Bounds from concavity in the Hubbard model on the staggered dimer ladder at n = 1

Spin-½ electrons move on an infinite one-dimensional lattice with sites A, B, C and D in each cell. Each cell's bonds, with the far end's cell offset in brackets, are of three types:
  α (strong legs): A–B, D–C(1), with t = 1
  β (weak legs): C–D, B–A(1), with t = 0.8
  γ (rungs): A–C, B–D, with t = 1
Each site has three bonds.

  H = −Σ_bonds t T_ij + Σ_sites (U/2) q_i²,

with T_ij = Σ_σ (c†_iσ c_jσ + h.c.) and q_i = n_i − 1. Here U = 4. There is n = 1 electron per site, and e is the ground-state energy per site. Let x = 0.8 be the hopping on the β bonds. What do energy bounds at other values of x prove about w = ⟨∂H/∂x⟩ per site, in any ground state at x = 0.8?

Bounds on e and w are rounded outwards (lower ones down, upper ones up). Gaps come from the printed numbers.

Here w = −0.5⟨T_ij on β bonds⟩, averaged over equivalent terms. The ground state at x = 0.8 is a trial state at any other x, so e(x) ≤ e(0.8) + (x − 0.8)w. A lower bound at a larger x therefore limits w from below, and one at a smaller x from above.

Lower bounds come from Anderson's argument. In a symmetry-averaged state equivalent terms have equal means, so one cell of H has the same mean as any cluster operator h with the same total coefficient for each type of term. That mean is at least the lowest level of h over all particle numbers. All sites are equivalent. The coefficients are optimized on the sites A0 B0 D0 A1, and then on A0 B0 C0 D0 A1 B1 C1 D1, there with T_ij and S_i·S_j allowed on further pairs (S_i the spin at i), in 5 s a point. Sites are named by position, so B1 is site B of cell 1. Upper bounds are from matrix-product states of bond dimension up to 56. The gap between the two is given relative to the energy that the upper bound gains over uncorrelated sites, filled at random so as to minimize just the on-site terms. These have energy 0.

At x = 0.8, with sites numbered from 1 as listed, the coefficients on four sites round to
  h = −2 T_12 − 1.6 T_24 − 2 T_23 + 0.27 q_1² + 7.52 q_2² + 0.27 q_3² − 0.06 q_4².
With 0, 1, 2, … electrons the lowest levels are about 8.00, −0.75, −3.45, −3.619, −3.622, −3.619, −3.45, −0.75, 8.00. The proved minimum gives e ≥ −3.6221/4 ≥ −0.906.

At x = 1.6, the coefficients on four sites round to
  h = −2 T_12 − 3.2 T_24 − 2 T_23 + 7.23 q_2² + 0.77 q_4².
The levels are about 8.00, −1.29, −5.27, −5.413, −5.413, −5.413, −5.27, −1.29, 8.00. The proved minimum gives e ≥ −5.4135/4 ≥ −1.354.

The table's other lower bounds, including all those on 8 sites, come from separate certificates that are not shown. Unless stated otherwise, what follows uses the better lower bound in each row.
x | lower bound, 4 sites | lower bound, 8 sites | upper bound | gap
0 | −0.721 | −0.592 | – | –
0.2 | −0.733 | −0.576 | – | –
0.4 | −0.769 | −0.593 | −0.578 | 2.6%
0.6 | −0.827 | −0.629 | – | –
0.8 | −0.906 | −0.689 | −0.640 | 7.7%
1.2 | −1.107 | −0.884 | – | –
1.6 | −1.354 | −1.154 | −1.097 | 5.2%
2.4 | −1.953 | −1.808 | – | –
3.2 | −2.633 | −2.525 | – | –

The chords from x = 0.8 are:
  to 0: w ≤ (−0.640 + 0.592)/0.8 ≤ −0.060
  to 0.2: w ≤ (−0.640 + 0.576)/0.6 ≤ −0.106
  to 0.4: w ≤ (−0.640 + 0.593)/0.4 ≤ −0.117
  to 0.6: w ≤ (−0.640 + 0.629)/0.2 ≤ −0.055
  to 1.2: w ≥ (−0.884 + 0.640)/0.4 ≥ −0.610
  to 1.6: w ≥ (−1.154 + 0.640)/0.8 ≥ −0.643
  to 2.4: w ≥ (−1.808 + 0.640)/1.6 ≥ −0.730
  to 3.2: w ≥ (−2.525 + 0.640)/2.4 ≥ −0.786
So −0.610 ≤ w ≤ −0.117, from x = 1.2 and 0.4. The trial state has −0.239 (uncertified). With four sites the range is −0.821 to 0.102. The short chord to 0.6 is not the best, and over so small a step the gap 0.049 amounts to 0.25 in w.

At x = 0.4 the best chords go to 0.6 and 0.2: w ≥ (−0.629 + 0.578)/0.2 ≥ −0.255 and w ≤ (−0.578 + 0.576)/0.2 ≤ −0.010, against −0.084 in the trial state.
At x = 1.6 the best chords go to 2.4 and 1.2: w ≥ (−1.808 + 1.097)/0.8 ≥ −0.889 and w ≤ (−1.097 + 0.884)/0.4 ≤ −0.532, against −0.771 in the trial state.
Thus w falls by at least 0.277 from x = 0.4 to 1.6. Concavity also fills in the table: e(1) is at least the average of −0.689 and −0.884, so at least −0.787, and at most −0.640 + 0.2 × (−0.117) ≤ −0.663.